Model of an ion on a combination sideband and a blue sideband with a Kerr term: fifth level of a sector

A doublet (σz = ±1, σ₊ = σ₋† = |↑⟩⟨↓|) couples to untruncated oscillators a and b. In units of a's quantum,
H = a†a + 1.25b†b + σz + 0.5a†²a² + 0.25(abσ₊ + a†b†σ₋) + (a†σ₊ + aσ₋).
Enclose the fifth-lowest eigenvalue E among the states that H connects to |0,1,↓⟩ (no quanta in a, one in b).

Bounds are rounded outwards (lower ones down, upper ones up). Gaps and percentage errors come from the printed numbers.

abσ₊ annihilates |0,1,↓⟩, and a†σ₊ and a†b†σ₋ alternately generate |0,1,↓⟩, |1,1,↑⟩, |2,2,↓⟩, |3,2,↑⟩, |4,3,↓⟩, …. In this chain d(n) = ⟨n|H|n⟩ and β(n) = ⟨n−1|H|n⟩², counting sites from 0.
|2j,j+1,↓⟩: d(2j) = 2j + 1.25(j+1) − 1 + 0.5(2j)(2j−1) = 2j² + 2.25j + 0.25, β(2j) = 0.0625(j+1)(2j).
|2j+1,j+1,↑⟩: d(2j+1) = (2j+1) + 1.25(j+1) + 1 + 0.5(2j+1)(2j) = 2j² + 4.25j + 3.25, β(2j+1) = 2j+1.
Thus d = 0.25, 3.25, 4.5, 9.5, 12.75, 19.75, 25, 34, … and β = 0, 1, 0.25, 3, 0.75, 5, 1.5, 7, ….

For any weight q > 0, a link can lower the energy by at most qψ(n)² + (β/q)ψ(n−1)², by a completed square. So H ≥ diag R, with R(n) = d(n) − q(n) − β(n+1)/q(n+1) and q(0) = 0. For the tail, q(2j) = 1.25(j+1) and q(2j+1) = 1.25(2j+1) give, for n ≥ 1,
R(2j) = 2j² + 2.25j + 0.25 − 1.25(j+1) − 0.8 = 2j² + j − 1.8,
R(2j+1) = 2j² + 4.25j + 3.25 − 1.25(2j+1) − 0.05(2j+2) = 2j² + 1.65j + 1.9.
Beyond site 7, R(n) ≥ R(8) = 34.2 ≥ x = 12.363, so there the pivots of H − x, eliminated inwards by p(n) = d(n) − x − β(n+1)/p(n+1), are at least q(n). From q(8) = 6.25, rounding down:
p(7): 21.637 − 2.5/6.25 → 21.237
p(6): 12.637 − 7/21.237 → 12.307
p(5): 7.387 − 1.5/12.307 → 7.265
p(4): 0.387 − 5/7.265 → −0.302
p(3): −2.863 + 0.75/0.302 → −0.38
p(2): −7.863 + 3/0.38 → 0.031
p(1): −9.113 − 0.25/0.031 → −17.178
p(0): −12.113 + 1/17.178 → −12.055
With four negative pivots, Sylvester's law of inertia allows at most four levels below x, so E ≥ 12.363.

Cutting the chain after site 7 can only raise each level (Ritz). At x = 12.365, rounding up:
p(7): 21.635 → 21.635
p(6): 12.635 − 7/21.635 → 12.312
p(5): 7.385 − 1.5/12.312 → 7.264
p(4): 0.385 − 5/7.264 → −0.303
p(3): −2.865 + 0.75/0.303 → −0.389
p(2): −7.865 + 3/0.389 → −0.152
p(1): −9.115 + 0.25/0.152 → −7.47
p(0): −12.115 + 1/7.47 → −11.981
Five are negative, so E < 12.365.

Likewise, with more digits and enough sites to converge, for levels 1 to 6:
level | uncoupled | lower | upper
1 | 0.25 | −0.0578 | −0.0577
2 | 3.25 | 3.2537 | 3.2538
3 | 4.5 | 4.2510 | 4.2511
4 | 9.5 | 9.7702 | 9.7703
5 | 12.75 | 12.3639 | 12.3640
6 | 19.75 | 20.0961 | 20.0962
Levels 2 and 3 stay at least 0.997 apart.

Levels 4 to 6 have the mean spacing D ≈ 5.16. Each row is a separate certificate, whose pivots keep more digits than the worked ones.
last site kept | lower (pivots) | upper (chain cut there) | gap/D | time
4 | 12.26 | 12.99 | 0.14 | 5 ms
5 | 12.349 | 12.374 | 0.0048 | 6 ms
6 | 12.36359 | 12.36422 | 1.2e-4 | 4 ms
7 | 12.3639687 | 12.3639734 | 9.1e-7 | 5 ms
8 | 12.363972347 | 12.363972377 | 5.8e-9 | 6 ms

The uncertified eigenvector's largest weights are 81.7% on |4,3,↓⟩, 10.0% on |3,2,↑⟩ and 7.7% on |5,3,↑⟩, with ⟨a†a⟩ ≈ 3.97, ⟨b†b⟩ ≈ 2.90 and ⟨σz⟩ ≈ −0.646. Second-order perturbation theory about site 4 gives 12.75 + 0.75/3.25 − 5/7 ≈ 12.266, which is too low by 1.9% of D.